Is there a complete gap above band 1 of an oblique lattice with plane group p1?

An atom in the infinite continuum has H = −∇² + V with

V = −1.5 sin x − 1.5 cos(x − y) + 0.5 sin(x + y).

The coordinates are the phases bᵢ·r of the cell's reciprocal basis, so ∇² = ∂x² + 0.5∂x∂y + 1.5∂y², with energies in units of ħ²b₁²/2m. Reciprocal vectors G = (h, j) have integer entries, and |G|² = h² + 0.5hj + 1.5j². Bound Δ = min E₂(k) − max E₁(k), over the whole Brillouin zone of the primitive cell. Γ is the point k = 0.

Bounds are rounded outwards (lower ones down, upper ones up), and squared distances are rounded up. Percentages and bounds on Δ come from the printed numbers, unless marked “before rounding” or “by slope”.

Term by term V ≥ −(1.5×1 + 1.5×1 + 0.5×1) = −3.5, and subdividing the cell proves V ≥ v = −3.28. Treated as separate oscillators (uncertified), the wells give Δ ≈ 2.0.

well at (in units of π) | per primitive cell | V | curvatures κ | quanta √(2κ) | lowest level
(0.62, 0.68) | 1 | −3.27 | 2.07, 3.50 | 2.03, 2.65 | −0.93

Symmetry and time reversal leave 1/2 of the zone, a polygon with corners (3/23, −12/23), (−3/23, 12/23), (14/23, −10/23), (9/23, 10/23) and (9/23, −13/23), where |k|² ≤ 12/23. Plane waves up to a cutoff give upper bounds. On the rest H(k) ≥ d(G) = (|G| − |k|max)² − 3.28. If every d exceeds 0.1, subtracting Σ V|G⟩⟨G|V/(d − 0.1) over them (Schur) gives a lower matrix, whose levels below 0.1 are lower bounds at every k. Where a coarse search puts the edges, the two matrices give:

G² up to | waves | least d | E₁ at (0, 1/2) | E₂ at (0, 1/2)
4.5 | 13 | (√6 − 0.722)² − 3.28 ≈ −0.3 | ≤ −1.130, no lower bound | ≤ −0.111, no lower bound
9 | 27 | (√12 − 0.722)² − 3.28 ≈ 4.2 | [−1.2211, −1.2133] | [−0.2219, −0.2150]
18 | 51 | (√19.5 − 0.722)² − 3.28 ≈ 10.4 | [−1.216608, −1.216580] | [−0.218549, −0.218522]

With 51 waves, the symmetry points and corners show that Δ ≤ −0.218 + 1.217 = 0.999:

k | levels for V = 0 | E₁ | E₂
Γ | 0, 1 (×2) | [−1.272, −1.271] | [0.026, 0.027]
(1/2, 0) | 1/4 (×2) | [−1.266, −1.265] | [−0.054, −0.053]
(0, 1/2) | 3/8 (×2) | [−1.217, −1.216] | [−0.219, −0.218]
(1/2, −1/2) | 1/2 (×2) | [−1.218, −1.217] | [−0.170, −0.169]
(3/23, −12/23) | 9/23 (×2) | [−1.217, −1.216] | [−0.213, −0.212]
(14/23, −10/23) | 12/23 (×3) | [−1.220, −1.219] | [−0.175, −0.174]

In between, use that H(k) − |k|² is affine in k. Cut the domain into six cells and freeze the lowest state of each centre. Its energy is at least E₁ and convex in k, so the corners prove E₁ ≤ −0.972:

corners | top Ritz value there
(0, 0), (−3/23, 12/23), (9/23, 10/23) | −1.111, −1.116, −1.080
(3/23, −12/23), (0, 0), (6/23, −1/23) | −1.040, −1.226, −1.218
(3/23, −12/23), (14/23, −10/23), (6/23, −1/23) | −1.092, −1.137, −1.153
(3/23, −12/23), (14/23, −10/23), (9/23, −13/23) | −1.153, −1.147, −1.212
(6/23, −1/23), (0, 0), (9/23, 10/23) | −1.236, −1.192, −1.025
(6/23, −1/23), (14/23, −10/23), (9/23, 10/23) | −1.237, −0.999, −0.972

For E₂, cut the domain afresh, and in each cell add to the lower matrix a large multiple of the projector on the centre's lowest state. That has rank one, so the least eigenvalue μ is still at most E₂. For any point c, μ − |k − c|² is concave in k, so its least value at the corners bounds the whole cell. With rounded entries this gives E₂ ≥ −0.586:

corners | μ there | c | squared distance to c | least difference
(0, 0), (−3/23, 12/23), (9/23, 10/23) | −0.071, −0.238, −0.254 | (0.15, 0.37) | 0.256, 0.092, 0.073 | −0.330
(3/23, −12/23), (0, 0), (6/23, −1/23) | −0.345, 0.023, −0.050 | (0.15, −0.46) | 0.007, 0.306, 0.296 | −0.352
(3/23, −12/23), (14/23, −10/23), (6/23, −1/23) | −0.306, −0.176, −0.048 | (0.23, −0.47) | 0.017, 0.152, 0.281 | −0.329
(3/23, −12/23), (14/23, −10/23), (9/23, −13/23) | −0.230, −0.210, −0.180 | (0.35, −0.48) | 0.056, 0.076, 0.011 | −0.286
(6/23, −1/23), (0, 0), (9/23, 10/23) | −0.022, −0.032, −0.327 | (0.31, 0.34) | 0.233, 0.323, 0.024 | −0.355
(6/23, −1/23), (14/23, −10/23), (9/23, 10/23) | −0.032, −0.280, −0.338 | (0.49, 0.02) | 0.066, 0.298, 0.248 | −0.586

Conversely, E₁ ≥ −1.216608 at (0, 1/2) and E₂ ≤ −0.218522 there too, so Δ ≤ 0.998086. The slack is the distance to that, as a share of its size. Now bisect the worst cell repeatedly, each half keeping its parent's bound if that is better. Here the corner values and distances aren't rounded. For comparison, the last column uses only that √(E + 3.28) has slope at most 1 in k, with at least as many cells.

cells | max E₁ ≤ | min E₂ ≥ | Δ ≥ | slack | time | Δ ≥, by slope
3 + 3 | −0.679 | −0.831 | −0.152 | 115% | 16 ms | −4.048
6 + 6 | −0.972 | −0.581 | 0.391 | 61% | 41 ms | −2.290
24 + 24 | −1.163 | −0.239 | 0.924 | 7.4% | 0.2 s | −0.325
100 + 100 | −1.2125 | −0.2186 | 0.9939 | 0.42% | 0.8 s | 0.416
400 + 100 | −1.21649 | −0.21855 | 0.99794 | 0.015% | 1.7 s | 0.764

So 0.99794 ≤ Δ ≤ 0.998086, and the gap is complete. Before rounding, the cutoff's uncertainty in the two levels behind the upper bound makes up 37% of this interval. Discarding the cells whose bounds rule them out puts the minimum within 0.023 of (0, 1/2), up to symmetry. The oscillator estimate is about 2.0 times the gap.

The same proof at other depths gives:

V scaled by | max E₁ | min E₂ | Δ
0.25 | [0.200, 0.201] | [0.333, 0.335] | [0.132, 0.135]
0.5 | [−0.219, −0.217] | [0.215, 0.216] | [0.432, 0.435]
0.75 | [−0.698, −0.696] | [0.028, 0.029] | [0.724, 0.727]
1 | [−1.216608, −1.21649] | [−0.21855, −0.218522] | [0.99794, 0.998086]